Adsorption–desorption dynamics of a lattice gas with excluded distances

Each site of an infinite chain is empty (0) or holds a particle (1). There may be no pair of particles at distance 3. A configuration's weight has a factor 1/3 for each particle, 3 for each pair of particles at distance 1 and 2 for each pair of particles at distance 2. A particle leaves at rate 1, and an empty site fills at the rate new weight/old weight. Bound the generator's gap Δ in equilibrium.

All bounds are rounded outwards (lower ones down, upper ones up). The percentage width comes from the printed bounds, as does the percentage after “at least”, which is rounded down.

Minus the generator is H = Σhᵢ, where hᵢ flips site i (the dot), and is a projector times the sum g of its two rates:
context | 0 → 1 | 1 → 0 | g
000·000 | 1/3 | 1 | 4/3
000·010 010·000 | 2/3 | 1 | 5/3
000·100 001·000 | 1 | 1 | 2
000·110 011·000 | 2 | 1 | 3
001·100 | 3 | 1 | 4
010·010 | 4/3 | 1 | 7/3
Elsewhere its value is forced.
The moves connect all fillings of 4 or more sites, so only constants are invariant.

Path coupling gives Δ ≥ κ if a one-site difference between two copies always heals faster, by κ, than it spreads. It spreads to a neighbour at the difference of that neighbour's two flip rates. The worst contexts, one for each net rate:
context | healing rate | spreading rates at offsets −3,−2,−1,1,2,3 | net
001000·000110 | 4/3 | 1, 2/3, 0, 0, 0, 2 | −7/3
011000·000110 | 4/3 | 2, 0, 0, 0, 0, 2 | −8/3
000010·000100 | 5/3 | 1, 0, 2, 0, 2/3, 1 | −3
000010·000110 | 5/3 | 1, 0, 2, 0, 0, 2 | −10/3
001010·010100 | 7/3 | 3, 0, 0, 0, 0, 3 | −11/3
So it fails.

On 2 free sites (in parentheses) between fixed ones, the nonzero blocks of H are
000(00,01,10,11)000: [[2,−1,−1,0], [−3,6,0,−3], [−3,0,6,−3], [0,−3,−3,6]]/3, characteristic polynomial x(x − 2)(3x² − 14x + 12), eigenvalues 0, (7 − √13)/3, 2, (7 + √13)/3
000(00,10)001 (and 1 more with this spectrum): [[1,−1], [−3,3]]/3, eigenvalues 0, 4/3
000(00,01)010 (and 5 more with this spectrum): [[2,−2], [−3,3]]/3, eigenvalues 0, 5/3
000(00,01,10,11)100 (and 1 more with this spectrum): [[5,−3,−2,0], [−3,9,0,−6], [−3,0,12,−9], [0,−3,−3,6]]/3, characteristic polynomial x(3x³ − 32x² + 103x − 98), eigenvalues 0, 1.73, 3.42, 5.52
000(00,01)110 (and 3 more with this spectrum): [[2,−2], [−1,1]], eigenvalues 0, 3
001(00,10)001 (and 1 more with this spectrum): [[1,−1], [−1,1]], eigenvalues 0, 2
001(00,01)010 (and 3 more with this spectrum): [[4,−4], [−3,3]]/3, eigenvalues 0, 7/3

On 3 free sites, the slowest blocks of H are
000(000,001,010,011,100,101,110,111)000: [[3,−1,−1,0,−1,0,0,0], [−3,8,0,−3,0,−2,0,0], [−3,0,9,−3,0,0,−3,0], [0,−3,−3,12,0,0,0,−6], [−3,0,0,0,8,−2,−3,0], [0,−3,0,0,−3,15,0,−9], [0,0,−3,0,−3,0,12,−6], [0,0,0,−3,0,−3,−3,9]]/3, characteristic polynomial x(3x² − 20x + 29)(9x⁵ − 168x⁴ + 1155x³ − 3616x² + 5068x − 2432), eigenvalues 0, 0.977, (10 − √13)/3, 2.51, 3.11, …
000(000,010,100,110)001 (and 1 more with this spectrum): [[2,−1,−1,0], [−3,6,0,−3], [−3,0,6,−3], [0,−3,−3,6]]/3, characteristic polynomial x(x − 2)(3x² − 14x + 12), eigenvalues 0, (7 − √13)/3, 2, (7 + √13)/3
000(000,001,100,101)010 (and 1 more with this spectrum): [[3,−2,−1,0], [−3,5,0,−2], [−3,0,7,−4], [0,−3,−3,6]]/3, eigenvalues 0, 4/3, 2, 11/3
000(000,100)011 (and 2 more with this spectrum): [[1,−1], [−3,3]]/3, eigenvalues 0, 4/3

The transfer matrix on 000, 001, 010, 011, 100, 101, 110, 111 is [[3,1,0,0,0,0,0,0], [0,0,3,3,0,0,0,0], [0,0,0,0,3,2,0,0], [0,0,0,0,0,0,3,6], [3,0,0,0,0,0,0,0], [0,0,3,0,0,0,0,0], [0,0,0,0,3,0,0,0], [0,0,0,0,0,0,3,0]]/3. From 9x⁸ − 9x⁷ − 6x⁶ + 6x⁵ − 3x⁴ − 3x³ − 6x² + 2x + 4 = 0 its top eigenvalue is 1.398, with left vector (1, 0.2385, 0.2590, 0.1706, 0.3977, 0.1236, 0.2968, 0.2442) and right (1, 1.193, 0.7771, 0.8903, 0.7155, 0.5560, 0.5119, 0.3663). Unrounded, these give P(0000) = 0.321, P(0001) = 0.127, P(0010) = 0.0594, P(0011) = 0.0681, P(0100) = 0.0594, P(0101) = 0.0308, P(0110) = 0.0280, P(0111) = 0.0401, P(1000) = 0.127, P(1010) = 0.0308, P(1100) = 0.0681, P(1110) = 0.0401, which add up to 1 before rounding.

Upper bounds. A test function Σₓe^(ikx)uₓ gives Δ ≤ f/S, its Dirichlet form over its variance, per site. Below, [w] is 1 where the string w occurs and 0 elsewhere. For u = [0] at k = π/3, f sums probability × rate × |change|² over one direction of each move that contributes: (1→0) 0.266 × 1 × 1. S is the Fourier sum of the covariances at all distances, and both come from unrounded values. The best few distinct bounds from each length of string, with k the best multiple of π/2 or π/3 for each u:
u | mean | covariance at distance 0, 1, … | k | S | f | Δ ≤
[0] | 0.734 | 0.195, 0.0372, −0.000107 | π/3 | 0.469 | 0.266 | 0.568
[00] | 0.575 | 0.244, 0.117, −0.0106 | π/3 | 0.6312 | 0.4066 | 0.645
[01] | 0.158 | 0.133, −0.0250, 0.00574 | π/3 | 0.1797 | 0.1983 | 1.11
[000] | 0.448 | 0.247, 0.120, 0.0286 | π/3 | 0.45192 | 0.42476 | 0.940
[001] | 0.127 | 0.111, −0.0162, −0.0162 | π/3 | 0.1823 | 0.1785 | 0.980
[0001] | 0.127 | 0.111, −0.0162, −0.0162, −0.0162 | π/3 | 0.1823 | 0.1785 | 0.980
Optimizing u on 4, 5, 6, 7, 9 sites (4, 6, 9, 18, 50 parameters, 0.09 s) gives Δ ≤ 0.504, 0.497, 0.495, 0.474, 0.472 at k = 7π/24.

Lower bounds. Let εₘ be the least nonzero level of m consecutive terms with the worst fixed boundary. Terms more than 3 apart commute, so their products are ≥ 0, and ‖h‖ ≤ 4. Squaring the block and adding its translates, as Knabe did, then gives Δ ≥ (mεₘ − 3² × 4)/(m − 3), which no length below makes positive. More flexibly, a semidefinite program makes Σᵢⱼhᵢhⱼ/(m − |i − j|) − γΣhᵢ/m + Y⊗1 − 1⊗Y ≥ 0 on the block, where Y acts on the excited states of m − 1 terms, within each class of strings that they connect. Over all translates Y cancels and only distant products are missing, so H² ≥ γH and Δ ≥ γ.
m | largest matrix | εₘ ≥ | that boundary | unknowns in Y | γ | seconds
4 | 12 | 0.9771 | 000…001 | 109 | fails (≈ −0.36) | 0.1
5 | 18 | 0.7350 | 001…100 | 341 | fails (≈ −0.19) | 0.2
6 | 27 | 0.6710 | 000…000 | 974 | fails (≈ −0.054) | 0.6
7 | 45 | 0.6610 | 000…000 | 2660 | 0.386 | 5
8 | 75 | 0.6610 | 000…001 | 7198 | 0.412 | 65
9 | 125 | 0.5994 | 000…000 | – | not run | 0.1

What mattered at m = 7. Each version of that inequality is limited by a worst block state (uncertified), whose products at distance 0, 1, … add up to about the best γ, in units of its energy. With Y = 0 it has 8, 20, 17, 10, 17, 20, 8% of its energy on successive terms (averaged over degenerate states), whereas Y forces equal shares.
version | % of its energy in the leading contexts | products by distance | γ
Y = 0 | 000·000: 27, 000·110: 12, 011·000: 12, 000·010: 11, the rest: 38 | 2.112, −0.511, 0.057, −1.800, 0.001, ≈0, ≈0 | none
no products beyond distance 3 | 000·000: 17, 000·110: 16, 011·000: 16, 000·010: 10, the rest: 41 | 2.270, −0.246, 0.076, −2.180 | none
full | 000·000: 21, 000·110: 13, 011·000: 13, 000·010: 11, the rest: 42 | 2.170, −0.355, 0.083, −1.608, 0.020, 0.008, 0.069 | 0.386

So 0.412 ≤ Δ ≤ 0.472, a width of 13% of the upper bound. The level ε₉ exceeds Δ by at least 26%.